Weighted clusters for the transverse-field Ising ferromagnet on a bond-depleted face-centred cubic lattice, J = (−1, −0.5, −0.2), h = 2.5

Spins 1/2 with Pauli matrices X, Y, Z sit on an infinite face-centred cubic lattice with 1/3 of its bonds removed. Its 3D cell has two sites (A1, A2), and A2(0,0,1) is A2 shifted by (0,0,1) cells. Each cell's eight bonds form three symmetry classes:
class 1, J₁ = −1: A1–A2, A1–A2(0,0,1) (making chains)
class 2, J₂ = −0.5: A1–A1(1,0,0), A2–A2(0,1,0) (making chains)
class 3, J₃ = −0.2: A1–A2(−1,0,0), A1–A2(0,−1,0), A1–A2(−1,0,1), A1–A2(0,−1,1) (making sheets)
H = Σ J ZᵢZⱼ − h Σ Xᵢ counts each bond once, with h = 2.5. Bound the ground-state energy per site, e.

Bounds are rounded outwards (lower ones down, upper ones up). Unless stated otherwise, gaps and percentages come from the printed numbers.

Let z₁, z₂, z₃ be the means of ⟨ZZ⟩ over each class and x that of ⟨X⟩ over the sites. Then e = −z₁ − 0.5 z₂ − 0.4 z₃ − 2.5 x. A site's X term anticommutes with its half of its bonds, of norm 1.9. Their squares add, so e ≥ −√(2.5² + 1.9²) ≥ −3.1401.

Any state bounds e from above. These repeat a unit along the given cell vectors, perhaps with commuting or disjoint gates on top, so that interval arithmetic can evaluate them on the infinite lattice.
optimized unit | repeated by | e ≤
two unentangled spins | (1,0,0) (0,1,0) (0,0,1) | −2.7223
two spins with 8 commuting gates exp(−iθSᶻSᶻ), one a bond, in local axes | (1,0,0) (0,1,0) (0,0,1) | −2.7442
one 16-site cluster | (2,0,−1) (1,1,1) (0,2,−1) | −2.7379
one 16-site cluster joined by four 4-site gates | (2,0,−1) (1,1,1) (0,2,−1) | −2.7416

For Anderson's cluster bound, spread one cell's total couplings, −2 for z₁, −1 for z₂, −0.8 for z₃ and −5 for x, over the matching terms in a cluster, to make an operator W. Averaged over its symmetry copies, ⟨W⟩ = 2e in the ground state, so e ≥ λ/2 for its lowest eigenvalue λ. The weights can be tuned, and other terms added with weights that cancel over equivalent places, since neither changes that average. These are six of 50 clusters tried with tuned weights, each the best trade-off of bound and simplicity in its size range, except V, picked as a weaker contrast:
I, a triangle with two of its 16 neighbours: A1, A2, A1(1,0,0), A2(0,−1,0), A2(0,0,1)
II, A1 with six of its eight neighbours: A1, A1(−1,0,0), A1(1,0,0), A2, A2(0,0,1), A2(0,−1,0), A2(0,−1,1)
III, A1 with its eight neighbours: A1, A1(−1,0,0), A1(1,0,0), A2(−1,0,0), A2(−1,0,1), A2, A2(0,0,1), A2(0,−1,0), A2(0,−1,1)
IV, A1 with its eight neighbours and two further sites: A1, A1(−1,0,0), A1(1,0,0), A2(−1,0,0), A2(−1,0,1), A2, A2(0,0,1), A2(0,−1,0), A2(0,−1,1), A1(0,0,1), A1(0,0,−1)
V, a class-3 square with seven of its 20 neighbours: A1, A2(−1,0,0), A1(0,0,−1), A2(0,−1,0), A2, A2(−1,−1,0), A2(−1,1,0), A1(−1,0,0), A1(−1,0,−1), A1(0,−1,0), A1(0,−1,−1)
VI, A1 with its eight neighbours and four further sites: A1, A1(−1,0,0), A1(1,0,0), A2, A2(0,0,1), A2(0,−1,0), A2(0,−1,1), A1(0,−1,0), A2(−1,0,0), A2(−1,0,1), A1(0,1,0), A1(0,0,1), A1(0,0,−1)

The table has certified lower bounds on e, with the number of free weights in brackets. The gap is from a row's best bound to the best trial state's energy, relative to that energy's magnitude, 2.7442.
cluster | sites | bonds by class | equal weights | tuned weights | added pair terms | added three-site terms | gap | seconds
I | 5 | 2+2+3 | −2.9377 | −2.8508 (8) | −2.8508 (16) | −2.8508 (41) | 3.9% | 0.2
II | 7 | 2+4+4 | −3.0195 | −2.8073 (7) | −2.8060 (16) | −2.8059 (30) | 2.2% | 0.7
III | 9 | 4+4+6 | −2.9111 | −2.7872 (10) | −2.7851 (26) | −2.7850 (57) | 1.5% | 3
IV | 11 | 6+4+10 | −2.8746 | −2.7756 (14) | −2.7707 (48) | not run | 0.97% | 11
V | 11 | 6+5+8 | −2.8599 | −2.7902 (15) | −2.7786 (61) | not run | 1.3% | 16
VI | 13 | 8+4+12 | −2.8754 | −2.7706 (18) | not run | not run | 0.96% | 17
On VI, tuned weights close 80% of the gap from −2.8754.

Number the sites of IV from 1 to 11. Each row's terms share its weight evenly.
for | terms | equal weight | mean in a ground state of that W | tuned weight
z₁ | 1–6, 1–7 | −2/3 | 0.618 | −1.52
z₁ | 2–4, 2–5 | −2/3 | 0.494 | −0.18
z₁ | 6–11, 7–10 | −2/3 | 0.496 | −0.3
z₂ | 1–2 | −0.25 | 0.576 | −0.46
z₂ | 1–3 | −0.25 | 0.496 | −0.42
z₂ | 6–8, 7–9 | −0.5 | 0.454 | −0.12
z₃ | 1–4, 1–5 | −0.16 | 0.449 | −0.48
z₃ | 1–8, 1–9 | −0.16 | 0.417 | −0.43
z₃ | 3–6, 3–7 | −0.16 | 0.408 | 0.05
z₃ | 4–11, 5–10 | −0.16 | 0.301 | 0.01
z₃ | 8–11, 9–10 | −0.16 | 0.334 | 0.05
x | 1 | −5/11 | 0.557 | −2.44
x | 2 | −5/11 | 0.706 | −0.41
x | 3 | −5/11 | 0.843 | −0.2
x | 4, 5 | −10/11 | 0.831 | −0.38
x | 6, 7 | −10/11 | 0.680 | −1.2
x | 8, 9 | −10/11 | 0.862 | −0.28
x | 10, 11 | −10/11 | 0.838 | −0.09
Equal weights let x be 0.557 on site 1 but 0.862 on the equivalent site 8. Tuning gives these two terms the weights −2.4 and −0.14, and both means become 0.754 in a mixture of the tuned W's lowest states. With these rounded weights, interval Cholesky factorization proves W ≥ −5.5512, so e ≥ −2.7756.

That optimum still tells apart operators that the lattice makes equivalent. Added terms equalize the sets (a) and (b) in turn, each the best of up to four tried, using six of the 34 further free weights.
set | added terms | mean just before its turn | weight
(a) | Z₁Z₁₀, Z₁Z₁₁ | 0.411 | −0.494
(a) | Z₄Z₅ | 0.458 | 0.174
(a) | Z₆Z₇ | 0.440 | 0.203
(a) | Z₈Z₉ | 0.462 | 0.117
(b) | Y₁Y₁₀, Y₁Y₁₁ | −0.022 | −0.195
(b) | Y₄Y₅ | −0.003 | 0.082
(b) | Y₆Y₇ | −0.017 | 0.066
(b) | Y₈Y₉ | −0.003 | 0.047
The 18 earlier weights are now −1.604, −0.237, −0.159, −0.515, −0.445, −0.04, −0.487, −0.459, 0.081, 0.021, 0.044, −2.943, −0.493, −0.207, −0.171, −0.775, −0.072, −0.339. With this rounding, W ≥ −5.5456, so e ≥ −2.7728, a gain of 0.0028. With unrounded weights, the two steps bring 69% and 31% of the gain. The table's −2.7707 comes from a separate certificate, with all 48 free weights tuned to seven decimals.

The best lower bound is the table's entry for VI with tuned weights, whose certificate isn't printed. So −2.7706 ≤ e ≤ −2.7442, which is 0.0219 to 0.0483 below the unentangled state's −2.7223. Quantum Monte Carlo on 1200 sites at temperature 1/10 gives an uncertified −2.7468 ± 0.0009, 90% of the way from the lower bound to the upper.
uncertified mean | optimum of cluster VI | best trial state | difference × coefficient in e
z₁ | 0.4859 | 0.5438 | −0.0579
z₂ | 0.4628 | 0.5223 | −0.0298
z₃ | 0.4387 | 0.5115 | −0.0291
x | 0.7511 | 0.6939 | 0.1430
The last column adds up to 0.0262, which differs from cluster VI's gap of 0.0264 owing to rounding.

Retuning cluster IV, without added terms, at other values of h gives these bounds, beside its uncertified means:
h | e ≥ | z₁ | z₂ | z₃ | x
1 | −2.0325 | 0.93 | 0.93 | 0.93 | 0.27
1.5 | −2.2007 | 0.84 | 0.83 | 0.83 | 0.41
2 | −2.4440 | 0.69 | 0.68 | 0.67 | 0.57
3 | −3.1872 | 0.31 | 0.28 | 0.25 | 0.88
3.5 | −3.6414 | 0.23 | 0.19 | 0.16 | 0.93
4.5 | −4.5963 | 0.15 | 0.11 | 0.08 | 0.97
Used as a trial state at another h, the original ground state has energy e + (−x)(h − 2.5), which can't be below that row's bound. Since e ≤ −2.7442, h = 3 gives x ≤ (−3.1872 + 2.7442)/(−0.5) ≤ 0.886 and h = 2 gives x ≥ (−2.4440 + 2.7442)/0.5 ≥ 0.600.